Weighted clusters for a compass–Heisenberg-type model on the frustrated bilayer triangular lattice, K = (−1, −1, −1), J = −0.2

Spins 1/2 with Pauli matrices σ = (X, Y, Z) sit on the infinite frustrated bilayer triangular lattice. Its 2D cell has two sites (A1, A2), and A1(1,0) is A1 shifted by (1,0) cells. Each cell's 13 bonds form three symmetry classes:
class 1, K₁ = −1: x-bonds A1–A1(1,0), A1–A1(0,1), A1–A1(1,−1), A2–A2(1,0), A2–A2(0,1), A2–A2(1,−1) (in a layer, making separate nets)
class 2, K₂ = −1: x-bond A1–A2 (rungs, making dimers)
class 3, K₃ = −1: y-bonds A1–A2(1,0), A1–A2(−1,0), A1–A2(0,1), A1–A2(0,−1), A1–A2(1,−1), A1–A2(−1,1) (diagonals between the layers, making a connected net)
H = Σ K σᵞᵢσᵞⱼ + J Σ σᵢ·σⱼ counts each bond once, with J = −0.2. Here γ is the bond's own axis. Bound the ground-state energy per site, e.

Bounds are rounded outwards (lower ones down, upper ones up). Gaps and percentages come from the printed numbers.

Let k₁, k₂, k₃ be the means of ⟨σᵞσᵞ⟩ over each class and c₁, c₂, c₃ those of ⟨σ·σ⟩ over each class. Then e = −3k₁ − 0.5 k₂ − 3k₃ − 0.6 c₁ − 0.1 c₂ − 0.6 c₃. One bond is diagonal in Bell states, with levels 1.6, 0.8, −1.2, −1.2. Term by term, e ≥ −(13/2) × 1.2 = −7.8000.

Any state bounds e from above. These repeat a unit along the given cell vectors, perhaps with commuting or disjoint gates on top, so that interval arithmetic can evaluate them on the infinite lattice.
optimized unit | repeated by | e ≤
two unentangled spins | (1,0) (0,1) | −4.8 + 10⁻⁶
two spins with 13 commuting gates exp(−iθSᶻSᶻ), one a bond, in local axes | (1,0) (0,1) | −4.8865
one 16-site cluster | (3,−2) (1,2) | −4.8506
one 16-site cluster joined by four 4-site gates | (2,−2) (1,3) | −4.8713

For Anderson's cluster bound, spread one cell's total couplings, −6 for k₁, −1 for k₂, −6 for k₃, −1.2 for c₁, −0.2 for c₂ and −1.2 for c₃, over the matching terms in a cluster, to make an operator W. Averaged over its symmetry copies, ⟨W⟩ = 2e in the ground state, so e ≥ λ/2 for its lowest eigenvalue λ. The weights can be tuned, and other terms added with weights that cancel over equivalent places, since neither changes that average. These are six of 50 clusters tried with tuned weights, each the best trade-off of bound and simplicity in its size range, except III, picked as a weaker contrast:
I, a triangle with two of its 17 neighbours: A1, A2, A2(1,0), A1(0,1), A1(1,−1)
II, A1 with six of its 13 neighbours: A1, A1(−1,0), A2, A1(0,−1), A1(−1,1), A2(0,−1), A2(−1,1)
III, A1 with seven of its 13 neighbours: A1, A2, A1(1,0), A1(−1,0), A1(0,1), A1(0,−1), A1(1,−1), A1(−1,1)
IV, a class-1 triangle with six of its 21 neighbours: A1, A1(1,0), A1(0,1), A2, A2(1,0), A2(0,1), A1(1,1), A1(1,−1), A1(−1,1)
V, a tetrahedron with seven of its 16 neighbours: A1, A2, A1(1,0), A2(1,0), A1(−1,0), A1(0,1), A1(1,−1), A2(0,1), A2(1,−1), A2(0,−1), A2(−1,1)
VI, a class-2 bond with its twelve neighbours: A1, A2, A1(1,0), A1(−1,0), A1(0,1), A1(0,−1), A2(1,0), A2(−1,0), A2(0,1), A2(0,−1), A1(1,−1), A1(−1,1), A2(1,−1), A2(−1,1)

The table has certified lower bounds on e, with the number of free weights in brackets. The gap is from a row's best bound to the best trial state's energy, relative to that energy's magnitude, 4.8865.
cluster | sites | bonds by class | equal weights | tuned weights | added pair terms | added four-site terms | gap | seconds
I | 5 | 3+1+5 | −5.3250 | −5.2825 (6) | −5.2579 (12) | −5.2551 (21) | 7.5% | 0.2
II | 7 | 7+3+7 | −5.1608 | −5.1203 (14) | −5.1050 (31) | not run | 4.5% | 0.7
III | 8 | 12+1+6 | −5.3755 | −5.3073 (2) | −5.2848 (4) | −5.2808 (7) | 8.1% | 0.9
IV | 9 | 12+3+12 | −5.0945 | −5.0382 (6) | −5.0349 (12) | −5.0228 (123) | 2.8% | 14
V | 11 | 15+4+17 | −5.0389 | −4.9842 (38) | −4.9733 (100) | not run | 1.8% | 45
VI | 14 | 24+7+24 | −4.9815 | −4.9436 (6) | −4.9425 (12) | not run | 1.1% | 15
On VI, tuned weights close 40% of the gap from −4.9815 and added pair terms 1.2%. The 7 sites of II beat the 8 of III by 0.1758.

Number the sites of IV from 1 to 9. Each row's terms share its weight evenly.
for | terms | equal weight | mean in a ground state of that W | tuned weight
k₁ | 1–2, 1–3, 2–3 | −1.5 | 0.883 | −0.8
k₁ | 1–8, 1–9, 2–7, 2–8, 3–7, 3–9 | −3 | 0.855 | −1.4
k₁ | 4–5, 4–6, 5–6 | −1.5 | 0.781 | −3.8
k₂ | 1–4, 2–5, 3–6 | −1 | 0.818 | −1
k₃ | 1–5, 1–6, 2–4, 2–6, 3–4, 3–5 | −3 | 0.258 | −3.5
k₃ | 4–8, 4–9, 5–7, 5–8, 6–7, 6–9 | −3 | 0.328 | −2.5
c₁ | 1–2, 1–3, 2–3 | −0.3 | 0.995 | 1.1
c₁ | 1–8, 1–9, 2–7, 2–8, 3–7, 3–9 | −0.6 | 0.986 | 0.3
c₁ | 4–5, 4–6, 5–6 | −0.3 | 0.984 | −2.6
c₂ | 1–4, 2–5, 3–6 | −0.2 | 0.971 | −0.2
c₃ | 1–5, 1–6, 2–4, 2–6, 3–4, 3–5 | −0.6 | 0.971 | 0.5
c₃ | 4–8, 4–9, 5–7, 5–8, 6–7, 6–9 | −0.6 | 0.984 | −1.7
Equal weights let k₁ be 0.781 on 4–5 but 0.883 on the equivalent 1–2. Tuning gives these two terms the weights −1.3 and −0.27, and both means become 0.837 in a mixture of the tuned W's lowest states. With these rounded weights, interval Cholesky factorization proves W ≥ −10.0765, so e ≥ −5.0383. The table's −5.0382 comes from a separate certificate, with the weights tuned to seven decimals.

That optimum still tells apart operators that the lattice makes equivalent. Added terms equalize the set below, the best of up to four tried, using two of the six further free weights.
added terms | mean beforehand | weight
Y₁Y₂, Y₁Y₃, Y₂Y₃ | 0.216 | −0.2
Y₁Y₈, Y₂Y₇, Y₃Y₇, Y₂Y₈, Y₁Y₉, Y₃Y₉ | 0.257 | 0.2
Y₄Y₅, Y₄Y₆, Y₅Y₆ | 0.243 | 0
The twelve earlier weights are now −0.4, −1.8, −3.8, −1, −3.3, −2.7, 0.4, 1.4, −3, −0.2, 1.2, −2.4. With this rounding, W ≥ −10.0705, so e ≥ −5.0353, a gain of 0.003. The table's −5.0349 comes from a separate certificate, with all twelve free weights tuned to seven decimals.

The best lower bound is the table's entry for VI with added pair terms, whose certificate isn't printed. So −4.9425 ≤ e ≤ −4.8865, which is 0.0865 to 0.1425 below the unentangled state's −4.8. Diagonalizing 16 sites with periods (3,−2) (1,2) gives an uncertified −4.9255.
uncertified mean | optimum of cluster VI | best trial state | difference × coefficient in e
k₁ | 0.9105 | 0.9792 | −0.2061
k₂ | 0.9101 | 0.9792 | −0.0346
k₃ | 0.1546 | 0.0589 | 0.2871
c₁ | 0.9925 | 0.9877 | 0.0029
c₂ | 0.9890 | 0.9880 | 0.0001
c₃ | 0.9959 | 0.9856 | 0.0062
The last column adds up to 0.0556, which differs from cluster VI's gap of 0.0560 owing to rounding.

Retuning cluster V, without added terms, at other values of J gives these bounds, beside some of its uncertified means:
J | e ≥ | c₁ | c₂ | c₃
−0.8 | −8.8691 | 1.00 | 1.00 | 1.00
−0.6 | −7.5722 | 1.00 | 1.00 | 1.00
−0.4 | −6.2768 | 1.00 | 0.99 | 1.00
0 | −3.6983 | 0.98 | 0.98 | 0.99
0.2 | −2.6900 | 0.97 | −1.00 | −0.76
0.6 | −2.8336 | 0.99 | −1.20 | −1.01
Used as a trial state at another J, the original ground state has energy e + (3c₁ + 0.5 c₂ + 3c₃)(J + 0.2), which can't be below that row's bound. Since e ≤ −4.8865, J = 0 gives 3c₁ + 0.5 c₂ + 3c₃ ≥ (−3.6983 + 4.8865)/0.2 ≥ 5.941.